Staging in an intercalation compound, with V₂, V₃, V₄, V₅, V₆, W and μ

Each gallery of an infinite layered host is empty or full, n = 0 or 1, and full galleries must be at least 2 apart. The energy is the sum over i of w = V₂nᵢ₋₂nᵢ + V₃nᵢ₋₃nᵢ + V₄nᵢ₋₄nᵢ + V₅nᵢ₋₅nᵢ + V₆nᵢ₋₆nᵢ + Wnᵢ₋₄nᵢ₋₂nᵢ − μnᵢ. Bound the least energy per gallery, E₀, over all sequences, for (V₂, V₃, V₄, V₅, V₆, W, μ) = (2, 1, 2, 2, 2, 2, 3), (1, 2, −2, −2, 1, 2, 2) and (4, 3, −1, 3, −2, 2, 1).

A sequence is a walk v → v′ on 21 states, the last six symbols, and w(x) is the cost of appending x, with × if that is forbidden. For any function u, u(v′) − u(v) telescopes, so E₀ ≥ min [w + u(v′) − u(v)] over all steps. Any cycle's mean cost is an upper bound, and the best u reaches the minimum mean cycle.

For (2, 1, 2, 2, 2, 2, 3), no step is cheaper than appending 1 to 000000, so E₀ ≥ −3.

v | w(0) | w(1)
000000 | 0 | −3
000001 | 0 | ×
000010 | 0 | −1
000100 | 0 | −2
000101 | 0 | ×
001000 | 0 | −1
001001 | 0 | ×
001010 | 0 | 3
010000 | 0 | −1
010001 | 0 | ×
010010 | 0 | 1
010100 | 0 | 0
010101 | 0 | ×
100000 | 0 | −1
100001 | 0 | ×
100010 | 0 | 1
100100 | 0 | 0
100101 | 0 | ×
101000 | 0 | 1
101001 | 0 | ×
101010 | 0 | 5

Write the state as abdegm. A linear program finds the best polynomial u of each degree.
Karp's algorithm finds the cycle (0000001001), which gives E₀ ≤ −1/2. Gaps are relative to the full range of the energy per gallery, from the minimum to the maximum mean cycle, 3.
Degree 1, 6 coefficients: u = g + 2m gives E₀ ≥ −1, a gap of 17%.
Degree 2, 16 coefficients: u = (a + 2b + 3d + 3e + 4g + 5m − 2ad − 2ag − 3am − 2be − bg − 3bm − 3dg − 2dm − 3em)/2 gives E₀ ≥ −1/2. Then no excess Δ = w + u(v′) − u(v) + 1/2 is negative:

v | u | Δ(0) | Δ(1)
000000 | 0 | 1/2 | 0
000001 | 5/2 | 0 | ×
000010 | 2 | 0 | 0
000100 | 3/2 | 1/2 | 0
000101 | 5/2 | 0 | ×
001000 | 3/2 | 0 | 0
001001 | 3 | 0 | ×
001010 | 2 | 0 | 5/2
010000 | 1 | 0 | 0
010001 | 2 | 0 | ×
010010 | 5/2 | 0 | 1/2
010100 | 3/2 | 0 | 0
010101 | 1 | 0 | ×
100000 | 1/2 | 0 | 3/2
100001 | 3/2 | 1 | ×
100010 | 3/2 | 1/2 | 5/2
100100 | 2 | 0 | 3/2
100101 | 3/2 | 1 | ×
101000 | 1 | 1/2 | 5/2
101001 | 1 | 2 | ×
101010 | 1/2 | 3/2 | 6

Δ vanishes along 001001 → 010010 → 100100 → 001000 → 010000 → 100000 → 000000 → 000001 → 000010 → 000100 → 001001, which repeats (0000001001), with spacings 7 and 3, so E₀ = (V₃ − 2μ)/10 = −1/2. No other cycle ties. A cheapest fault, …(0000001001) 0001001 (0000001001)…, pays 1/2 on 100010 → 000100. Now vary μ alone. As E₀ is concave, certificates at the crossings and limits (not shown) prove the whole table.

a ground state | E₀ | range
(0) | 0 | μ ≤ 0
(0000001) | −μ/7 | 0 ≤ μ ≤ 7/4
(0000001001) | (1 − 2μ)/10 | 7/4 ≤ μ ≤ 23/6
(0001001) | (3 − 2μ)/7 | 23/6 ≤ μ ≤ 17/2
(00101) | (7 − 2μ)/5 | 17/2 ≤ μ ≤ 16
(0010101) | (13 − 3μ)/7 | 16 ≤ μ ≤ 30
(01) | (8 − μ)/2 | μ ≥ 30

For (1, 2, −2, −2, 1, 2, 2), no step is cheaper than appending 1 to 001000, so E₀ ≥ −2 − 2 = −4.

v | w(0) | w(1)
000000 | 0 | −2
000001 | 0 | ×
000010 | 0 | −1
000100 | 0 | 0
000101 | 0 | ×
001000 | 0 | −4
001001 | 0 | ×
001010 | 0 | −1
010000 | 0 | −4
010001 | 0 | ×
010010 | 0 | −3
010100 | 0 | −2
010101 | 0 | ×
100000 | 0 | −1
100001 | 0 | ×
100010 | 0 | 0
100100 | 0 | 1
100101 | 0 | ×
101000 | 0 | −3
101001 | 0 | ×
101010 | 0 | 0

Karp's algorithm finds the cycle (0001), which gives E₀ ≤ −1. Gaps are relative to the full range, 4/3.
Degree 1, 6 coefficients: u = (d + 2e + 8g + 14m)/5 gives E₀ ≥ −7/5, a gap of 30%.
Degree 2, 16 coefficients: u = e + 2g + 3m − bg − dm − em gives E₀ ≥ −1. Then no excess Δ = w + u(v′) − u(v) + 1 is negative:

v | u | Δ(0) | Δ(1)
000000 | 0 | 1 | 2
000001 | 3 | 0 | ×
000010 | 2 | 0 | 1
000100 | 1 | 0 | 2
000101 | 3 | 0 | ×
001000 | 0 | 1 | 0
001001 | 2 | 0 | ×
001010 | 2 | 0 | 1
010000 | 0 | 1 | 0
010001 | 3 | 0 | ×
010010 | 1 | 1 | 0
010100 | 1 | 0 | 0
010101 | 3 | 0 | ×
100000 | 0 | 1 | 3
100001 | 3 | 0 | ×
100010 | 2 | 0 | 2
100100 | 1 | 0 | 3
100101 | 3 | 0 | ×
101000 | 0 | 1 | 1
101001 | 2 | 0 | ×
101010 | 2 | 0 | 2

Δ vanishes along 010001 → 100010 → 000100 → 001000 → 010001, which repeats (0001), which is stage 4, so E₀ = (V₄ − μ)/4 = −1. The only other such cycle, (00101), shares no state with it, so there is no residual entropy. Now vary μ alone.

a ground state | E₀ | range
(0) | 0 | μ ≤ −2
(0001) | (−2 − μ)/4 | −2 ≤ μ ≤ 2
(00101) | (−1 − 2μ)/5 | 2 ≤ μ ≤ 7
(0010101) | −3μ/7 | 7 ≤ μ ≤ 14
(01) | (2 − μ)/2 | μ ≥ 14

For (4, 3, −1, 3, −2, 2, 1), no step is cheaper than appending 1 to 101000, so E₀ ≥ −1 − 2 − 1 = −4.

v | w(0) | w(1)
000000 | 0 | −1
000001 | 0 | ×
000010 | 0 | 3
000100 | 0 | 2
000101 | 0 | ×
001000 | 0 | −2
001001 | 0 | ×
001010 | 0 | 4
010000 | 0 | 2
010001 | 0 | ×
010010 | 0 | 6
010100 | 0 | 5
010101 | 0 | ×
100000 | 0 | −3
100001 | 0 | ×
100010 | 0 | 1
100100 | 0 | 0
100101 | 0 | ×
101000 | 0 | −4
101001 | 0 | ×
101010 | 0 | 2

Karp's algorithm finds the cycle (0001), which gives E₀ ≤ −1/2. Gaps are relative to the full range, 27/10.
Degree 1, 6 coefficients: u = (−6a − 6b − 8d − 4e)/3 gives E₀ ≥ −4/3, a gap of 31%.
Degree 2, 16 coefficients: u = (m + 2ae + 4ag + bg + 3bm − 4a − 3b − 2d − e − be − 2dg − 3em)/2 gives E₀ ≥ −1/2. Then no excess Δ = w + u(v′) − u(v) + 1/2 is negative:

v | u | Δ(0) | Δ(1)
000000 | 0 | 1/2 | 0
000001 | 1/2 | 0 | ×
000010 | 0 | 0 | 2
000100 | −1/2 | 0 | 5/2
000101 | −3/2 | 0 | ×
001000 | −1 | 0 | 0
001001 | −1/2 | 0 | ×
001010 | −2 | 0 | 9/2
010000 | −3/2 | 0 | 5/2
010001 | 1/2 | 0 | ×
010010 | −1 | 0 | 5
010100 | −5/2 | 0 | 11/2
010101 | −2 | 1/2 | ×
100000 | −2 | 5/2 | 0
100001 | −3/2 | 2 | ×
100010 | 0 | 0 | 0
100100 | −3/2 | 1 | 3/2
100101 | −5/2 | 1 | ×
101000 | −3 | 2 | 0
101001 | −5/2 | 2 | ×
101010 | −2 | 0 | 5/2

Δ vanishes along 010001 → 100010 → 000100 → 001000 → 010001, which repeats (0001), which is stage 4, so E₀ = (V₄ − μ)/4 = −1/2. Other cycles, such as (000001) and (000101), have no excess either. In all, 14 steps on 12 states lie on such cycles. The largest eigenvalue of their adjacency matrix is the root 1.2106 of x⁶ − x⁴ − 1, whose logarithm, 0.191, is the residual entropy per gallery. Now vary μ alone.

a ground state | E₀ | range
(0) | 0 | μ ≤ −2
(000001) | (−2 − μ)/6 | −2 ≤ μ ≤ 1
(000101) | (−1 − 2μ)/6 | 1 ≤ μ ≤ 10
(01) | (3 − μ)/2 | μ ≥ 10